A donor in a prolate valley and a parabolic well

The masses along x, y and z are 1, 1 and 10. In effective atomic units H = ½p_x² + ½p_y² + 0.05p_z² + 0.0005z² − 1/r. Enclose E, the second level with L_z = m = 0 and even parity under z → −z, in the 3D continuum.

Bounds are rounded outwards (lower ones down, upper ones up). Gaps and percentages come from the printed numbers.

Without the attraction the spectrum starts at E₀ = 0.005, the zero-point energy of the well.

Lowering every inverse mass to 0.1 and dropping the harmonic term leaves a Coulomb level with n = 2, so E ≥ −1/(2·0.1·2²) ≥ −1.2500.

To prove E ≥ ε, show that H − ε has at most one negative eigenvalue. For a share t of the kinetic energy, write H − ε = [t(p² + λ²)/2 − 1/r] + W. The bracket is diagonal in the Sturmians, which are Coulomb functions with the common exponent λ and ⟨1/r⟩ = 1. Its entries are tλn − 1, with n = radial nodes + ℓ + 1, so only the first few are negative. W is a sum of squares ‖Xψ‖². Projecting each Xψ on a few Sturmians can only lower it, and leaves a finite matrix (Bazley–Fox).

Take t = 0.1, λ = 3.6 and ε = −0.6481, so that W = 0.45(p_x² + p_y²) + 0.0005z² + 0.0001. Drop the last term, which is positive. Let c₁ to c₈ be ψ's coefficients on (nℓ) = 1s, 2s, 3s, 3d, 4s, 4d, 5s, 5d. The bracket is nonnegative on all others, and on these it gives
  −0.64c₁² − 0.28c₂² + 0.08c₃² + 0.08c₄² + 0.44c₅² + 0.44c₆² + 0.8c₇² + 0.8c₈².
Projected on n ≤ 3, the term in p_x² + p_y² adds
  0.9720(c₁ + (√2/3)c₂ − (√3/3)c₃ + (√6/3)c₄ − (1/3)c₅ + (1/3)c₆)²
  + 1.080(c₂ − (√2/2)c₅ + (√2/2)c₆)².
The term in z² adds
  1.072e-5(c₁ − 2.121c₂ + 1.732c₃ + 2.449c₄ − 0.5000c₅ − 1.000c₆)²
  + 2.679e-5(c₂ − 2.449c₃ − 1.386c₄ + 2.121c₅ + 2.546c₆ − 0.6325c₇ − 1.058c₈)².
The sum has the diagonal 0.332, 1.02, 0.404, 0.728, 1.09, 1.09, 0.800, 0.800. Eliminating c₈ down to c₁ gives the pivots 0.800, 0.800, 1.09, 0.702, 0.647, 0.115, 0.034, −0.570. With only one negative pivot, E ≥ −0.6481.

Now every square is projected on n ≤ N + 1 and ℓ ≤ max ℓ + 1. The upper bound is Rayleigh–Ritz's on n ≤ N, with its own λ, and both are checked in interval arithmetic.
N | max ℓ | functions | λ | t | lower | upper | gap/binding | seconds, given λ
2 | 1 | 2 | 3.5 | 0.099 | −0.65 | −0.17 | 1.6 | 0.1
3 | 2 | 4 | 3.5 | 0.098 | −0.62 | −0.205 | 1.4 | 0.1
5 | 4 | 9 | 3 | 0.09 | −0.41 | −0.261 | 0.50 | 0.1
7 | 6 | 16 | 2.5 | 0.099 | −0.330 | −0.283 | 0.16 | 0.1
10 | 9 | 30 | 3 | 0.067 | −0.3021 | −0.2930 | 0.030 | 0.1
14 | 13 | 56 | 3 | 0.066 | −0.2973 | −0.29557 | 0.0057 | 0.1
20 | 17 | 108 | 4 | 0.037 | −0.29619 | −0.295879 | 0.0010 | 0.2
28 | 21 | 198 | 5 | 0.023 | −0.295996 | −0.295920 | 2.5e-4 | 0.2
40 | 27 | 378 | 6 | 0.016 | −0.295944 | −0.2959248 | 6.4e-5 | 0.3
55 | 35 | 684 | 8 | 0.0093 | −0.2959306 | −0.2959254 | 1.7e-5 | 1
The binding energy obeys 0.3009254 ≤ E₀ − E ≤ 0.3009306, and relative gaps use its lower end. The earlier lower bounds fall short of the best upper one by 317% (heaviest mass) and 117% (the worked projection).

At N = 28 and ε = −0.295996, W = 0.4885(p_x² + p_y²) + 0.0385|p_z − 0.1iz|² + 0.000115z² + 0.012346. Without the term in p_x² + p_y², the bound is −3.5; without |p_z − 0.1iz|², the bound is −0.51; without z², the bound is −0.29621.

Keeping only the lowest angular momenta, at N = 28 and the same λ, with t searched afresh:
max ℓ | its weight in ψ at N = 55 (uncertified) | lower | upper
0 | 0.7466 | −0.65 | −0.17
2 | 0.1685 | −0.44 | −0.241
4 | 0.0610 | −0.335 | −0.276
6 | 0.0179 | −0.3053 | −0.2897
8 | 0.0046 | −0.2981 | −0.2941

The best Ritz function's moments (uncertified) are ⟨1/r⟩ ≈ 0.595, ⟨x² + y²⟩ ≈ 5.20, ⟨z²⟩ ≈ 1.78, ⟨p_x² + p_y²⟩ ≈ 0.362 and ⟨p_z²⟩ ≈ 2.35.

Other levels, bounded the same way:
sector | level | lower | upper | level − E ≥ | ≤
m = 1, even in z | 1 | −0.17337 | −0.17336 | 0.12255 | 0.12258
m = 2, even in z | 1 | −0.06808 | −0.06806 | 0.22784 | 0.22788
m = 0, even in z | 1 | −0.92237 | −0.92234 | −0.62645 | −0.62640

Varying the coefficient of z²:
coefficient of z² | E₀ | binding at least | at most
0.00008 | 0.002 | 0.29867 | 0.29870
0.00032 | 0.004 | 0.30024 | 0.30027
0.0005 | 0.005 | 0.30092 | 0.30094
0.00128 | 0.008 | 0.30254 | 0.30257